Cutting planes from counting electrons and coupling spins: 5 electrons in 5 orbitals of BeC⁻ at 2.25 Å

BeC⁻, with its nuclei 2.25 Å apart along z. We keep 5 electrons in 5 localized ROHF/cc-pVDZ orbitals of the quartet, and freeze the other 6. Filled in the mean field: 1 = s(C). Half filled: 2 = σ(Be–C), 3 = px(C), 4 = py(C). Empty: 5 = σ*(Be–C).

H = Σ h_pq E_pq + ½ Σ (pq|rs)(E_pq E_rs − δ_qr E_ps), where E_pq = a_p†a_q + b_p†b_q, and a and b annihilate up and down electrons. Our bounds are for this finite model, defined by these rounded integrals, with h_pq = h_qp, (pq|rs) = (qp|rs) = (rs|pq) and all others zero. All energies are in millihartree.
h11 = −2303, h22 = −1816, h33 = −1883, h44 = −1883, h55 = −1118, h12 = 66, h15 = 274, h25 = 343
(11|11) = 539, (11|22) = 475, (11|33) = 500, (11|44) = 500, (11|55) = 362, (22|22) = 462, (22|33) = 433, (22|44) = 433, (22|55) = 345, (33|33) = 504, (33|44) = 454, (33|55) = 329, (44|44) = 504, (44|55) = 329, (55|55) = 386
(12|12) = 98, (13|13) = 100, (14|14) = 100, (15|15) = 47, (23|23) = 24, (24|24) = 24, (25|25) = 67, (34|34) = 25, (35|35) = 13, (45|45) = 13
(11|12) = −4, (11|15) = −86, (11|25) = −101, (22|12) = −26, (22|15) = −49, (22|25) = −85, (33|12) = −18, (33|15) = −73, (33|25) = −88, (44|12) = −18, (44|15) = −73, (44|25) = −88, (55|12) = 56, (55|15) = −33, (55|25) = −4
(12|15) = −26, (12|25) = 23, (13|23) = −11, (13|35) = −19, (14|24) = −11, (14|45) = −19, (15|25) = 39, (23|35) = −5, (24|45) = −5

How far can a lower bound on the energy E of the lowest quartet be raised by linear inequalities that can be derived by hand, with no new matrix conditions? The variational 2-RDM (two-electron reduced density matrix) lower bound, or bootstrap, is a semidefinite program. Its unknowns are the one- and two-body moments (expectation values), and it minimizes ⟨H⟩ under conditions that the true state meets. The moments that it finds, the minimizer, need not be those of any state. They can be taken real, and averaged over spin rotations and the changes of orbitals' signs that leave H unchanged. For an open shell, averaging over rotations makes the program smaller but the bound weaker. We start with the sum rules ⟨N⟩ = 5, ⟨E_pq N⟩ = 5⟨E_pq⟩ and ⟨S²⟩ = 15/4, and with ⟨O†O⟩ ≥ 0 for every O that removes two electrons (the P condition), adds two (Q) or moves one (G). At each step we try several further conditions, and keep the cheapest that gains at least nine tenths as much as the best.

For orbital 1, say, n1 = E11, m1 = 2 − n1, q1 = n1 − 1, S1 is its spin, and z1, s1 and d1 project on zero, single and double occupation. A configuration lists the number of electrons in each orbital. The upper bound comes from a truncated configuration-interaction (CI) trial state, here CI in the configurations 21110, 11111, 10112 and 01112, at −5755.793. Its main configurations, with their weights rounded down, are 21110 99.2%, 11111 0.43%, 10112 0.18%, 01112 0.14%. We build several such states with the help of full CI, which is affordable here, and pick one with a small error. Full CI also guides the search, by showing how much is left to gain. Numbers are computed in floating point unless they are called proved. Proved bounds are rounded outwards. Unproved energies and gains can be off by 1 in their last digit, as we round them so that they add up. Working uses the printed numbers, an expectation value given without working uses the unrounded moments, and a 0 may be a small number rounded.

Step 1. P, Q and G give −5759.657, which leaves a gap of 3.864. We show a few of the moments, rounded, in units of 10⁻⁴. We mostly pick ones that differ a lot from the trial state's, or that a test below depends on.
moment | meaning | trial state | minimizer
m1 | holes in s(C) | 90 | 185
q2 | excess electrons in σ(Be–C) | −18 | 43
z1 | s(C) empty | 14 | 88
S1·S3 | spin correlation of s(C) and px(C) | 8 | 28
S1·S4 | spin correlation of s(C) and py(C) | 8 | 28
E51 | an electron from s(C) to σ*(Be–C) | 228 | 268
E21² | a pair from s(C) to σ(Be–C) | 0 | −72
Against the trial state, the minimizer changes the terms of H that move no electrons by +6.21. Among the others, it saves most on moving an electron from s(C) to σ*(Be–C) (−2.63), then two electrons from s(C) to σ(Be–C) and σ*(Be–C) (−2.25), then two electrons from s(C) and σ(Be–C) to σ*(Be–C) (−1.60).

To find the numbered tests, we scan thousands of simple inequalities at the minimizer, and pick a few that it breaks, favouring short ones with a large estimated gain.

(1) The spin of py(C) can couple to s(C) only while that holds one electron, and S1·S4 is −¾ in a singlet and ¼ in a triplet. So S1·S4 ≤ ¼ s1.
⟨¼ s1 − S1·S4⟩ = ¼(10) − 28 = −25.5, which is impossible. The trial state gives 7.2. Mixing in 25.5/32.7 ≈ 78% of the trial state would repair it, so alone it can close at most that much of the gap.

(2) While s(C) holds one electron, the other orbitals have spin 1 or 2, to make 3/2 in all. Then S1·S = ½(S² + S1² − (S − S1)²) is 5/4 or −¾. So S1·S ≤ (5/4) s1.
⟨S1·S⟩ = ⟨¾ s1 + S1·S2 + S1·S3 + S1·S4 + S1·S5⟩ = ¾(10) + 11 + 28 + 28 + (−2) = 72.5
⟨(5/4) s1 − S1·S⟩ = (5/4)(10) − 72.5 = −60, which is impossible. The trial state gives 0.4.

(3) An orbital that is empty or doubly occupied acts as a spin ½ (Anderson's pseudospin), which adding a pair flips. W = ¼[(n1 − 1)(n2 − 1) − (E12² + E21²)] is a product of the pseudospins of s(C) and σ(Be–C). It is ¼ or −¾ if neither is singly occupied, and otherwise 0. So W ≤ ¼(1 − s2).
⟨¼(1 − s2) − W⟩ = ⟨¼ − ¼ q2 − ¼ s2 + ¼ m1q2 + ½ E21²⟩ = 2500 − ¼(43) − ¼(9909) + ¼(−4) + ½(−72) = −25, which is impossible. The trial state gives 4.6. So alone it can close at most 25/29.6 ≈ 84% of the gap.

A triangle inequality says that the probabilities of an occupation pattern on three spin orbitals and of its opposite have a nonnegative sum.
A condition's cost is its number of Lagrange multipliers: one for an equation or inequality, and r(r + 1)/2 for each spin block with r rows, which makes 1000 for P, Q and G. Its gain is the rise in the bound when we add it and solve again.
condition | cost | gain
(1) alone | 1 | 0.308
(2) alone | 1 | 0.784
(3) alone | 1 | 0.200
(2) for every choice of orbitals | 5 | 1.000
(1) for every choice of orbitals | 20 | 0.757
(3) for every choice of orbitals | 20 | 0.435
all triangle inequalities | 240 | 0.262
We keep (2) for every choice of orbitals, and the gap falls to 2.864.

Step 2.
moment | meaning | trial state | minimizer
d5 | σ*(Be–C) doubly occupied | 33 | 71
m1 | holes in s(C) | 90 | 155
S2·S3 | spin correlation of σ(Be–C) and px(C) | 2471 | 2490
E51 | an electron from s(C) to σ*(Be–C) | 228 | 250
E52² | a pair from σ(Be–C) to σ*(Be–C) | 0 | −51

(4) W = S3·S5 − 3 S2·S5 vanishes unless σ*(Be–C) has an unpaired electron. If only orbital 3 has one too, W ≥ −¾, and if only 2 has, W ≥ −¾. If both have, W is −½ in the quartet and ½ ± ½√13 in the doublets. So, rounding down, W ≥ −(11/8) s5.
⟨(11/8) s5 + S3·S5 − 3 S2·S5⟩ = (11/8)(14) + (−5) − 3(17) ≈ −37, which is impossible. The trial state gives 19.7. So alone it can close at most 37/56.7 ≈ 65% of the gap.

(5) W = ¼[(n2 − 1)(n5 − 1) − (E25² + E52²)] is a product of the pseudospins of σ(Be–C) and σ*(Be–C). It is ¼ or −¾ if neither is singly occupied, and otherwise 0. So W ≤ ¼(1 − s2).
⟨¼(1 − s2) − W⟩ = ⟨¼ + ¼ q2 − ¼ s2 − ¼ q2n5 + ½ E52²⟩ = 2500 + ¼(4) − ¼(9971) − ¼(6) + ½(−51) = −18.75, which is impossible. The trial state gives 9.2. So alone it can close at most 18.75/27.95 ≈ 67% of the gap.

(6) Let T = S1 + S2, the spin of s(C) and σ(Be–C), and R = S − T. They must couple to spin 3/2, so T·S = ½(S² + T² − R²) is 0 if T² = 0, and otherwise has these ranges: T² = ¾, −¾ to 5/4; T² = 2, −3/2 to 5/2. So 1 + 2 T² − 2 T·S ≥ 0.
⟨T·R⟩ = ⟨S1·S3 + S1·S4 + S1·S5 + S2·S3 + S2·S4 + S2·S5⟩ = 15 + 15 + 0 + 2490 + 2490 + 17 = 5027
With T·S = T² + T·R, ⟨1 + 2 T² − 2 T·S⟩ = ⟨1 − 2 T·R⟩ = 10000 − 2(5027) = −54, which is impossible. The trial state gives 44. So alone it can close at most 54/98 ≈ 55% of the gap.

condition | cost | gain
(4) alone | 1 | 0.041
(5) alone | 1 | 0.149
(6) alone | 1 | 0.075
(4), (5) and (6) | 3 | 0.188
(6) for every choice of orbitals | 10 | 0.083
(5) for every choice of orbitals | 20 | 0.424
(1) for every choice of orbitals | 20 | 0.073
(3) for every choice of orbitals | 20 | 0.424
(4) for every choice of orbitals | 60 | 0.044
The last addition has cut the gain of (1) for every choice of orbitals from 0.757 to 0.073. We keep (5) for every choice of orbitals, and the gap falls to 2.440.

Step 3.
moment | meaning | trial state | minimizer
d5 | σ*(Be–C) doubly occupied | 33 | 65
m1 | holes in s(C) | 90 | 145
q2 | excess electrons in σ(Be–C) | −18 | 32
E52² | a pair from σ(Be–C) to σ*(Be–C) | 0 | −54
E21E51 | electrons from s(C) to σ(Be–C) and from s(C) to σ*(Be–C) | 0 | 371

(7) The spin of σ(Be–C) can couple to σ*(Be–C) only while that holds one electron. So S2·S5 ≤ ¼ s5.
⟨¼ s5 − S2·S5⟩ = ¼(14) − 11 = −7.5, which is impossible. The trial state gives 0.3.

(8) W = ¼[(n2 − 1)(n5 − 1) + (E25² + E52²)] is a product of the pseudospins of σ(Be–C) and σ*(Be–C). It is ¼ or −¾ if neither is singly occupied, and otherwise 0. So W ≥ −¾(1 − s2).
⟨¾(1 − s2) + W⟩ = ⟨¾ − ¼ q2 − ¾ s2 + ¼ q2n5 + ½ E52²⟩ = 7500 − ¼(32) − ¾(9957) + ¼(−33) + ½(−54) = −11, which is impossible. The trial state gives 9.2. So alone it can close at most 11/20.2 ≈ 54% of the gap.

condition | cost | gain
(7) alone | 1 | 0.023
(8) alone | 1 | 0.011
(6) for every choice of orbitals | 10 | 0.090
(7) for every choice of orbitals | 20 | 0.060
(8) for every choice of orbitals | 20 | 0.013
(3) for every choice of orbitals | 20 | 0.000
all triangle inequalities | 240 | 0.089
We keep (6) for every choice of orbitals, and the gap falls to 2.350.

Step 4.
moment | meaning | trial state | minimizer
m1 | holes in s(C) | 90 | 140
q2 | excess electrons in σ(Be–C) | −18 | 17
q4 | excess electrons in py(C) | 0 | −10
q4n5 | excess electrons in py(C) times electrons in σ*(Be–C) | 0 | 9
E21E51 | electrons from s(C) to σ(Be–C) and from s(C) to σ*(Be–C) | 0 | 386
Against the trial state, the minimizer changes the terms of H that move no electrons by +3.41. Among the others, it saves most on moving two electrons from s(C) to σ(Be–C) and σ*(Be–C) (−2.01), then an electron from s(C) to σ*(Be–C) (−1.58), then two electrons from s(C) and σ(Be–C) to σ*(Be–C) (−0.95).

(9) W = ¼[(n4 − 1)(n5 − 1) + (E45² + E54²)] is a product of the pseudospins of py(C) and σ*(Be–C). It is ¼ or −¾ if neither is singly occupied, and otherwise 0. So W ≤ ¼(1 − s4).
⟨¼(1 − s4) − W⟩ = ⟨¼ + ¼ q4 − ¼ s4 − ¼ q4n5 − ½ E54²⟩ = 2500 + ¼(−10) − ¼(9990) − ¼(9) − ½(4) = −4.25, which is impossible. The trial state gives 0.

condition | cost | gain
(9) alone | 1 | 0.002
(9) for every choice of orbitals | 20 | 0.006
(7) for every choice of orbitals | 20 | 0.004
all triangle inequalities | 240 | 0.069
We keep all triangle inequalities, and the gap falls to 2.281.

One more scan finds no promising inequality that differs much from the earlier tests, so we stop.

Erdahl's T1 condition is ⟨O†O + OO†⟩ ≥ 0 for any sum O of products of three annihilators. The three-body terms cancel. T2 is like T1, but for products of a creator followed by two annihilators. T2′ extends T2 by letting each of its two squares add its own single annihilators, on any of the same orbitals, to O.
These four additions cost 275, and close 41% of the gap. Leaving out each addition in turn would lose 0.502, 0.494, 0.070 and 0.069. For comparison, P, Q and G would leave 0.825 with all of T1 at a cost of 875, or 0.746 with all of T2′ at a cost of 10455. On top of all of T2′, our inequalities would still gain 0.013, so it doesn't imply them all.

For the member of the multiplet with Sz = S, which S₊ annihilates, instead of the average over rotations, P, Q and G alone would cost 2795 and leave an energy gap of 0.683.

For the conditions that we kept, the Lagrange multipliers write H as a constant plus terms with nonnegative expectation values (a sum-of-squares certificate, too long to print). Rounding them and the trial state, checking in exact arithmetic and rounding the result outwards proves −5758.074 ≤ E ≤ −5755.793.
Evaluating the certificate in the trial state shows where the remaining gap is, rounded so as to add up: 0.083 in P, 0.210 in Q, 1.408 in G, 0.305 in (2) for every choice of orbitals, 0.168 in (5) for every choice of orbitals and 0.107 in (6) for every choice of orbitals. The other condition has under 0.001. Full CI gives −5756.476, so 0.683 of the gap is the trial state's own error.